An electron in a layer with image forces, an electric field and a Neumann wall: local-energy bounds

In effective atomic units, H = −½ d²/dz² + 0.25/z + 0.1z acts in the 1D continuum region 0 < z < 6, with ψ = 0 at z = 0 and ∂ψ/∂z = 0 at z = 6. The 1/z term is the repulsion from an image charge. The electric force is 0.1, towards the left wall. Bound E, the second level, from both sides.

Bounds, including intermediate ones, are rounded outwards (lower ones down, upper ones up). Gaps and shortfalls come from the printed numbers.

Since 0.25/z + 0.1z ≥ 0.315, and the second level without it is at least 0.3084, E ≥ 0.6234.

Put z = 6x and write ψ = f(x). On 0 < x < 1,
  Hf = [−5x f″ + (15 + 216x²)f]/(360x).
The boundary conditions are f(0) = 0 and f′(1) = 0. Any such f with one simple node and a bounded local energy e = Hf/f is the second eigenfunction of H − e, with eigenvalue 0, so E lies between the extremes of e. The node is put at x = 3/5. For e to stay finite, f needs f″(0) = 3f′(0) and f″(3/5) = 0.

The simplest choice is f = 1134x + 1701x² − 13917x³ + 16835x⁴ − 6025x⁵ = x(3 − 5x)(378 + 1197x − 2644x² + 1205x³). Then e = (147675 − 78512x + 276627x² − 571104x³ + 260280x⁴)/(136080 + 430920x − 951840x² + 433800x³), which is least near x = 0.34 and greatest at x = 0, so 0.706 ≤ E ≤ 1.086.

Degree 7 allows:
  f = x(3 − 5x)(18 + 57x − 38x² − 207x³ + 278x⁴ − 100x⁵) = 54x + 81x² − 399x³ − 431x⁴ + 1869x⁵ − 1690x⁶ + 500x⁷,
  f′ = 54 + 162x − 1197x² − 1724x³ + 9345x⁴ − 10140x⁵ + 3500x⁶,
  f″ = 162 − 2394x − 5172x² + 37380x³ − 50700x⁴ + 21000x⁵,
  360x·Hf = 13185x² + 31539x³ − 175869x⁴ + 195351x⁵ − 223446x⁶ + 411204x⁷ − 365040x⁸ + 108000x⁹,
  e = (1465 + 5946x − 9631x² + 5654x³ − 15404x⁴ + 20016x⁵ − 7200x⁶)/(2160 + 6840x − 4560x² − 24840x³ + 33360x⁴ − 12000x⁵).
Expand both polynomials in x^j(1 − x)^(6 − j):
j | numerator | denominator | ratio
0 | 1465 | 2160 | 0.678
1 | 14736 | 19800 | 0.744
2 | 42074 | 62040 | 0.678
3 | 55890 | 68520 | 0.816
4 | 25207 | 32280 | 0.781
5 | 6166 | 9120 | 0.676
6 | 846 | 960 | 0.881
The denominators are positive, so f has no other zero and e is a weighted mean of the ratios. Rows 5 and 6, rounded outwards, prove 0.676 ≤ E ≤ 0.882.

The next level is Δ ≈ 0.542 higher. Polynomials that share a numerical solution's node, near x = 0.5757, are fitted to flatten e about its energy. Checked exactly, they give:
degree | lower | upper | gap/Δ | seconds
7 | 0.747 | 0.788 | 0.076 | 0.01
9 | 0.7590 | 0.7644 | 0.010 | 0.02
11 | 0.76126 | 0.76154 | 5.2e-4 | 0.02
13 | 0.7613920 | 0.7613958 | 7.0e-6 | 0.03
16 | 0.761393907 | 0.761393938 | 5.7e-8 | 0.06

At E ≈ 0.7614 the eigenfunction's series begins x + 1.5x² − 8.39x³ − 5.35x⁴ + 25.4x⁵, and f/54 begins x + 1.5x² − 7.39x³ − 7.98x⁴ + 34.6x⁵. The printed f of degree 7 has ⟨z⟩ ≈ 3.642, against 3.732 for the eigenfunction (both uncertified). Its bounds are 0.38 Δ apart, while its mean energy is only 7.4e-4 Δ below E (from unrounded values). With the node held at 3/5, the fit of degree 16 gives only 0.715 ≤ E ≤ 0.798, a gap of 0.15 Δ. The comparison bound falls short of the best upper bound by 0.25 Δ (potential's minimum).

Local-energy bounds on the same level as the outer wall moves:
outer wall's z | lower | upper
4.2 | 1.01723 | 1.01724
5.4 | 0.80530 | 0.80531
6 | 0.76139 | 0.76140
7.8 | 0.74572 | 0.74573